Relaxation rate of a birth–death process with stimulated and spontaneous emission

A count n = 0, 1, 2, … rises by one at rate b(n) = 0.2n(n − 1) + 4(n + 1) (pairwise autocatalysis + stimulated and spontaneous emission) and falls by one at rate d(n) = 8n/(n + 5) + n(n + 5) (Michaelis–Menten removal + recombination with an excess partner). Bound the generator's gap Δ, with no cut-off on n.

Bounds are rounded outwards (lower ones down, upper ones up). Percentages come from the printed bounds.

For any observable f, the differences f(n+1) − f(n) decay under a tridiagonal matrix whose row n is −d(n), a(n) = b(n) + d(n+1), −b(n+1). Constants drop out, so its lowest level is Δ. A positive trial vector with successive ratios v(n) gives Chen's Barta-type bound Δ ≥ inf κ(n), κ = a(n) − d(n)/v(n−1) − b(n+1)v(n).
With v = 1, κ = (8n³ + 98n² + 350n + 500)/[5(n + 5)(n + 6)], and runs 10/3, 4.55, 207/35, 331/45, 398/45, 114/11, …. Its least value is at n = 0, so Δ ≥ 10/3.

From π(n+1)/π(n) = b(n)/d(n+1), the equilibrium π runs 0.494, 0.269, 0.132, 0.061, 0.026, 0.011, 0.0044, …, with median 1. Hardy's inequality gives Δ ≥ 1/(4B), where B is the largest product of a tail's probability and the resistance Σ1/(πb) between it and the median. From the unrounded π, the largest on each side are 1/b(0) = 1/4 for n = 0 and 0.105 × 1.07 for n ≥ 3. So Δ ≥ 1/(4 × 0.25) ≥ 1.00.

To force κ ≥ x, take p(n) = b(n+1)v(n) from the pivots p(n) = a(n) − x − b(n)d(n)/p(n−1):
n | b | d | a | p at x = 5, rounded down | at 5.1, up
0 | 4 | 0 | 34/3 | 6.33 | 6.24
1 | 8 | 22/3 | 170/7 | 10 | 9.79
2 | 12.4 | 114/7 | 39.4 | 14.2 | 13.7
3 | 17.2 | 27 | 2554/45 | 19 | 17.8
4 | 22.4 | 356/9 | 76.4 | 24.7 | 21.6
5 | 28 | 54 | 1082/11 | 32.1 | 23.3
6 | 34 | 774/11 | 368/3 | 43.1 | 14.9
7 | 40.4 | 266/3 | 9706/65 | – | −96.1
As p(6) ≥ b(7), continue with v = 1. Then κ(7 + j) − 5 ≥ (8j³ + 241j² + 2273j + 6596)/[5(j + 12)(j + 13)] ≥ 0, so Δ ≥ 5. The pivot −96.1 shows that a finite block has a level at or below 5.1, so Δ ≤ 5.1.

The same two tests, with x optimized:
pivots kept | tail v | Δ ≥ | Δ ≤ | width over the best upper bound | seconds
2 | 1 | 3.94 | 7.78 | 76% | 0.1
4 | 1 | 4.74 | 5.69 | 19% | 0.1
6 | 1 | 4.991 | 5.19 | 3.9% | 0.1
8 | 1 | 5.0376 | 5.070 | 0.64% | 0.1
10 | 1 | 5.04397 | 5.0484 | 0.088% | 0.2
12 | 1 | 5.04472 | 5.04526 | 0.011% | 0.1
14 | 1 | 5.04480 | 5.04487 | 0.0014% | 0.1

So 5.04480 ≤ Δ ≤ 5.04487, a width of 0.0014% of the upper bound. Hardy reaches 20% of that bound, and v = 1 reaches 66%. The test function n has ⟨b⟩/Var n ≈ 7.97/1.50, about 1.05 times that bound (uncertified).